A ladder of bounds on the lowest ¹A₁, ³B₂ and ¹B₂ levels of Li₂H⁵⁺ (isosceles triangle with apex angle 90°, R = 2 bohr)

Two electrons move in the continuum around fixed nuclei: Li(1) and Li(2) are each a distance R from H, at an angle of 90°, where R = 2. In atomic units Ĥ = h₁ + h₂ + 1/r₁₂, with h = −∇²/2 − 3/r_Li(1) − 1/r_H − 3/r_Li(2). Energies omit the nuclear repulsion, 2·3/2 + 9/2.828 ≈ 6.182. The point group is C2v, with Li(1) at (0, 1.41, −0.20), H at (0, 0, 1.21) and Li(2) at (0, −1.41, −0.20). In each of the sectors ¹A₁ (totally symmetric), ³B₂ (transforming like y) and ¹B₂, the levels are E₀ ≤ E₁ ≤ …, with each multiplet counted once. Enclose E₀.

Bounds are rounded outwards (lower ones and ρ down, upper ones up). Percentage gaps come from the printed numbers.

The simplest bound unites the centres. With the hydrogen-like g_A = −∇²/2 − 7/r_A, h = (3/7)g_Li(1) + (1/7)g_H + (3/7)g_Li(2), so dropping the repulsion and filling each g's shells gives at least −49 for singlets (1s²) and −30.625 for triplets (1s 2s). The states of h below −1.53 are counted by the eigenvalues above 1 of its Birman–Schwinger kernel. Expanding that in 1518 Sturmians, with a bound on the rest, shows that eigenvalue number 18 is at most 0.974, so there are only 17: 8×a₁ + 4×b₂ + 4×b₁ + a₂. Gaussian orbitals |i⟩ approximate those, and 3×b₂ + a₂ + 3×a₁ + b₁ more allow for correlation. Bounds on their residuals prove h ≥ Σ eᵢ|i⟩⟨i| − 1.53(1 − P), where P projects on all 25. These are the main ones used below, with their radius about the centre of charge, their mean inverse distance from each kind of centre (which shows where they sit) and their e:

orbital | √⟨r²⟩ | ⟨1/r_Li(1)⟩ | ⟨1/r_H⟩ | e
1a₁ | 1.50 | 1.66 | 0.51 | −6.091
1b₂ | 1.52 | 1.69 | 0.51 | −6.063
2a₁ | 1.33 | 0.67 | 1.13 | −3.501
3a₁ | 1.67 | 0.62 | 0.62 | −2.890
2b₂ | 2.0 | 0.62 | 0.61 | −2.503

¹A₁ has 11·12/2 (a₁⊗a₁) + 7·8/2 (b₂⊗b₂) + 5·6/2 (b₁⊗b₁) + 2·3/2 (a₂⊗a₂) = 112 configurations. ³B₂ has 11·7 (a₁⊗b₂) + 5·2 (b₁⊗a₂) = 87 configurations. ¹B₂ has 11·7 (a₁⊗b₂) + 5·2 (b₁⊗a₂) = 87 configurations. Without repulsion a configuration has its bare energy, the sum of its e. A state with an electron outside P is only known to lie above −6.091 − 1.53 = −7.621, a ceiling on every bound from these orbitals. Bazley's projection restores part of the repulsion: by Cauchy–Schwarz, 1/r₁₂ is at least the operator that is (Q r₁₂ Q)⁻¹ on a set Q of configurations and 0 elsewhere, so that replacement lowers every level.

Alone in Q, a configuration is lifted by 1/⟨r₁₂⟩, which is less than its true ⟨1/r₁₂⟩, while the others stay at their bare energies. The lowest few are:

sector | configuration | bare | ⟨r₁₂⟩ | bare + 1/⟨r₁₂⟩ | ⟨1/r₁₂⟩
¹A₁ | (1a₁)² | −6.091 − 6.091 = −12.182 | 1.785 | −11.62 | 1.10
¹A₁ | (1b₂)² | −6.063 − 6.063 = −12.126 | 1.793 | −11.57 | 1.13
¹A₁ | 1a₁ 2a₁ | −6.091 − 3.501 = −9.592 | 1.909 | −9.07 | 0.679
¹A₁ | 1a₁ 3a₁ | −6.091 − 2.890 = −8.981 | 2.030 | −8.49 | 0.640
³B₂ | 1a₁ 1b₂ | −6.091 − 6.063 = −12.154 | 2.843 | −11.80 | 0.363
³B₂ | 1b₂ 2a₁ | −6.063 − 3.501 = −9.564 | 1.980 | −9.06 | 0.583
³B₂ | 1b₂ 3a₁ | −6.063 − 2.890 = −8.953 | 2.091 | −8.47 | 0.574
³B₂ | 1a₁ 2b₂ | −6.091 − 2.503 = −8.594 | 2.322 | −8.16 | 0.552
¹B₂ | 1a₁ 1b₂ | −6.091 − 6.063 = −12.154 | 0.7345 | −10.79 | 1.86
¹B₂ | 1b₂ 2a₁ | −6.063 − 3.501 = −9.564 | 1.915 | −9.04 | 0.667
¹B₂ | 1b₂ 3a₁ | −6.063 − 2.890 = −8.953 | 2.052 | −8.47 | 0.629
¹B₂ | 1a₁ 2b₂ | −6.091 − 2.503 = −8.594 | 2.288 | −8.16 | 0.629

With Q made of all configurations of the lowest orbitals (21 s in all), each sector's first two levels are bounded as follows:

orbitals | size of Q in ¹A₁ | E₀ ≥ | E₁ ≥ | size of Q in ³B₂ | E₀ ≥ | E₁ ≥ | size of Q in ¹B₂ | E₀ ≥ | E₁ ≥
1 | 1 | −12.126 | −11.622 | 0 | −12.154 | −9.564 | 0 | −12.154 | −9.564
2 | 2 | −11.803 | −10.792 | 1 | −11.803 | −9.564 | 1 | −10.793 | −9.564
3 | 4 | −11.802 | −10.776 | 2 | −11.801 | −9.056 | 2 | −10.778 | −9.027
4 | 7 | −11.800 | −10.772 | 3 | −11.800 | −9.055 | 3 | −10.775 | −9.027
6 | 10 | −11.800 | −10.767 | 6 | −11.799 | −9.049 | 6 | −10.771 | −9.018
9 | 18 | −11.798 | −10.747 | 13 | −11.797 | −9.043 | 13 | −10.751 | −9.014
13 | 35 | −11.797 | −10.730 | 26 | −11.796 | −9.030 | 26 | −10.732 | −8.995
17 | 57 | −11.797 | −10.728 | 36 | −11.796 | −9.029 | 36 | −10.730 | −8.995
21 | 79 | −11.795 | −10.701 | 62 | −11.794 | −9.022 | 62 | −10.706 | −8.986
25 | 112 | −11.794 | −10.614 | 87 | −11.794 | −9.019 | 87 | −10.615 | −8.976

For a normalized ψ of K symmetrized correlated Gaussians, λ = ⟨Ĥ⟩ is an upper bound and r = (Ĥ − λ)ψ is the residual. If λ < ρ ≤ E₁, then (Ĥ − E₀)(Ĥ − ρ) ≥ 0, which gives Temple's E₀ ≥ λ − ‖r‖²/(ρ − λ). Even with half its kinetic energy, h is certified to stay above −12.8. So with T the electrons' kinetic energy and any s > 0, Ĥ + c ≥ (T + s)/2 for c = 25.6 + s/2. Dividing the product by Ĥ + c discounts the residual's short wavelengths, and gives the weighted bound E₀ ≥ λ − μ(ρ + c)/(ρ − λ) for a certified μ ≥ 2⟨r|(T + s)⁻¹|r⟩. Both norms are rounded up far enough to cover the rounding of λ.

¹A₁ has ρ = −10.614, s = 5 and c = 28.1:

K | λ | ‖r‖² | μ | Temple's bound | weighted bound | seconds
2 | −11.584 | 43.6 | 0.426 | −56.6 | −19.264 | 0.2
4 | −11.735 | 29.2 | 0.107 | −37.8 | −13.405 | 0.3
8 | −11.777 | 9.45 | 0.00800 | −19.91 | −11.898 | 0.8
16 | −11.7810 | 4.83 | 0.00118 | −15.92 | −11.7987 | 1.7
32 | −11.78159 | 1.79 | 0.000149 | −13.32 | −11.78383 | 3.3
64 | −11.781657 | 0.911 | 1.45×10⁻⁵ | −12.562 | −11.781875 | 7.9
128 | −11.7816625 | 0.435 | 1.55×10⁻⁶ | −12.155 | −11.7816858 | 21

In the last row ρ − λ = 1.1676625, so the weighted bound subtracts 1.55×10⁻⁶·17.486/1.1676625 ≤ 0.0000233.

³B₂ has ρ = −9.019, s = 5 and c = 28.1:

K | λ | ‖r‖² | μ | Temple's bound | weighted bound | seconds
2 | −11.584 | 43.6 | 0.425 | −28.6 | −14.746 | 0.09
4 | −11.735 | 29.2 | 0.106 | −22.5 | −12.480 | 0.2
8 | −11.7774 | 9.38 | 0.00774 | −15.18 | −11.8310 | 0.4
16 | −11.78051 | 4.03 | 0.000827 | −13.24 | −11.78623 | 1
32 | −11.780875 | 2.13 | 0.000104 | −12.553 | −11.781594 | 2.5
64 | −11.7809143 | 0.648 | 7.85×10⁻⁶ | −12.016 | −11.7809686 | 6.5
128 | −11.78091691 | 0.377 | 1.08×10⁻⁶ | −11.918 | −11.78092438 | 19

In the last row ρ − λ = 2.76191691, so the weighted bound subtracts 1.08×10⁻⁶·19.081/2.76191691 ≤ 0.00000747.

¹B₂ has ρ = −8.976, s = 5 and c = 28.1:

K | λ | ‖r‖² | μ | Temple's bound | weighted bound | seconds
4 | −10.388 | 23.1 | 0.113 | −26.8 | −11.919 | 0.3
8 | −10.428 | 13.1 | 0.0271 | −19.46 | −10.785 | 0.5
16 | −10.4389 | 5.84 | 0.00445 | −14.44 | −10.4971 | 1.1
32 | −10.4406 | 3.38 | 0.000780 | −12.75 | −10.4508 | 2.1
64 | −10.440942 | 1.20 | 7.07×10⁻⁵ | −11.261 | −10.441865 | 6.2
128 | −10.440967 | 0.487 | 8.23×10⁻⁶ | −10.774 | −10.441075 | 19
256 | −10.4409703 | 0.287 | 1.30×10⁻⁶ | −10.637 | −10.4409873 | 69

In the last row ρ − λ = 1.4649703, so the weighted bound subtracts 1.30×10⁻⁶·19.124/1.4649703 ≤ 0.0000170.

Here are the lower bounds together. In brackets is each one's gap to the best upper bound, relative to the ionization energy (the ion's ground energy, from a separate trial function, less this level's upper bound: −6.085 + 11.781 = 5.696 for ¹A₁, −6.085 + 11.780 = 5.695 for ³B₂, −6.085 + 10.440 = 4.355 for ¹B₂).

method | ¹A₁ | ³B₂ | ¹B₂
united centres | −49 (653%) | −30.625 (331%) | −49 (885%)
bare | −12.182 (7.0%) | −12.154 (6.6%) | −12.154 (39%)
Bazley, one configuration | −12.126 (6.0%) | −11.803 (0.39%) | −10.793 (8.1%)
Bazley, 25 orbitals | −11.794 (0.22%) | −11.794 (0.23%) | −10.615 (4.0%)
Temple | −12.155 (6.6%) | −11.918 (2.4%) | −10.637 (4.5%)
weighted | −11.7816858 (0.00041%) | −11.78092438 (0.00013%) | −10.4409873 (0.00039%)
E₀ ∈ | [−11.7816858, −11.7816625] | [−11.78092438, −11.78091691] | [−10.4409873, −10.4409703]

³B₂ − ¹A₁ is in [0.00073812, 0.00076889], and the first row whose bound on ³B₂ proves that order is "weighted". ¹B₂ − ¹A₁ is in [1.3406752, 1.3407155], and the first row whose bound on ¹B₂ proves that order is "Bazley, one configuration". Adding at least 6.181 for the centres puts ¹A₁ above −5.601, at least 3.399 above separated ground-state Li²⁺ + Li²⁺ + H⁺ (−9/2 − 9/2 = −9). Adding at least 6.181 for the centres puts ³B₂ above −5.600, at least 3.400 above separated ground-state Li²⁺ + Li²⁺ + H⁺. The lowest triplet is ³B₂, as the same methods give ³A₁ ≥ −9.048, ³B₁ ≥ −8.406 and ³A₂ ≥ −8.379. The last trial functions have these means, which are not bounds (Σ runs over the electrons, and equivalent centres are averaged):

state | kinetic energy | r₁₂ | 1/r₁₂ | Σ1/r_Li(1) | Σ1/r_H
¹A₁ | 8.949 | 2.86 | 0.361 | 3.346 | 1.015
³B₂ | 8.959 | 2.86 | 0.360 | 3.348 | 1.014
¹B₂ | 7.163 | 0.886 | 1.538 | 3.017 | 1.039